Quenched free energy of a disordered three-leg Ising ladder

Ising spins ± sit on an infinite three-leg ladder. A step adds a row of three, with weight x for each equal pair along a leg, u if its first two spins are equal and v if its last two are. Steps are independently of type A with (u, v) = (1, 3), B with (u, v) = (3, 1) or C with (u, v) = (1, 1), equally likely, and x = 2 throughout. Bound γ = lim ⟨ln Z⟩/N = −βf per step.

Bounds are rounded outwards (lower ones down, upper ones up), and the gaps between them come from the printed numbers.

The state is the last row up to reversal of all spins, +++, ++−, +−− or +−+. From the old state (row) to the new (column), the transfer matrices are A = [27 6 18 6; 18 9 18 6; 18 6 27 6; 18 6 18 9], B = [27 18 6 6; 18 27 6 6; 18 18 9 6; 18 18 6 9] and C = [9 6 6 6; 6 9 6 6; 6 6 9 6; 6 6 6 9].

By Jensen, averaging Z itself bounds γ from above: (1/3)A + (1/3)B + (1/3)C = [21 10 10 6; 14 15 10 6; 14 10 15 6; 14 10 10 9] has the characteristic polynomial λ⁴ − 60λ³ + 730λ² − 3220λ + 4725 and top eigenvalue 45.4456, so γ ≤ 3.8166. Multiplying each type's matrix by some c > 0 only adds ⟨ln c⟩ to γ, but can improve this annealed bound (Morita). Annealing shifts the types' frequencies to 0.402, 0.402 and 0.196, and c = (1, 1, 2) counters that. It gives [24 12 12 8; 16 18 12 8; 16 12 18 8; 16 12 12 12], with eigenvalue 54.3724, and subtracting (1/3) ln 2 leaves γ ≤ 3.7649. Such weights on runs of 2 and 3 steps give 3.7647179 and 3.7647174. From below, ln Z is convex in the entries' logarithms, so each entry may be replaced by its geometric mean: [18.7208 8.65350 8.65350 6; 12.4805 12.9802 8.65350 6; 12.4805 8.65350 12.9802 6; 12.4805 8.65350 8.65350 9] has eigenvalue 40.5976, and γ ≥ 3.7037.

End the product of matrices with the column e = (1, 1, 1, 1), which doesn't change γ. A step M after the k steps W multiplies Z by a weighted mean of the ratios of WMe's components to We's, whatever came earlier. So the mean logarithms of the least and greatest ratio bound γ.
k = 0: Ae = (57, 51, 57, 51): 51 to 57; Be = (57, 57, 51, 51): 51 to 57; Ce = (27, 27, 27, 27): 27. So (2/3) ln 51 + (1/3) ln 27 ≤ γ ≤ (2/3) ln 57 + (1/3) ln 27, or 3.719 ≤ γ ≤ 3.794.
k = 1: AAe = (3177, 2817, 3177, 2817): 939/17 to 1059/19; ABe = (3105, 2763, 3051, 2745): 1017/19 to 1035/19; ACe = (1539, 1377, 1539, 1377): 27; BAe = (3105, 3051, 2763, 2745): 1017/19 to 1035/19; BBe = (3177, 3177, 2817, 2817): 939/17 to 1059/19; BCe = (1539, 1539, 1377, 1377): 27; CAe = (1467, 1449, 1467, 1449): 161/3 to 163/3; CBe = (1467, 1467, 1449, 1449): 161/3 to 163/3; CCe = (729, 729, 729, 729): 27. So 3.7596 ≤ γ ≤ 3.7683.

Gaps are relative to the plain annealed bound's excess over the last row's midpoint, 0.0519.
k | sequences | γ ≥ | γ ≤ | gap | time
1 | 9 | 3.7596 | 3.7683 | 17% | <0.01 s
2 | 27 | 3.7641 | 3.7652 | 2.1% | <0.01 s
3 | 81 | 3.76464 | 3.76478 | 0.27% | <0.01 s
4 | 243 | 3.764709 | 3.764725 | 0.031% | <0.01 s
5 | 729 | 3.7647163 | 3.7647184 | 0.0040% | <0.01 s
6 | 2,187 | 3.76471723 | 3.76471750 | 0.00052% | 0.01 s

The periodic chain ABC = [22437 21870 19818 19710; 19818 19575 17658 17550; 21870 21546 19575 19386; 19710 19386 17550 17469] grows at 3.7582 per step, below γ. Long pure stretches, with eigenvalues 30 + 3√73, 30 + 3√73 and 27, give 3.7778, above γ.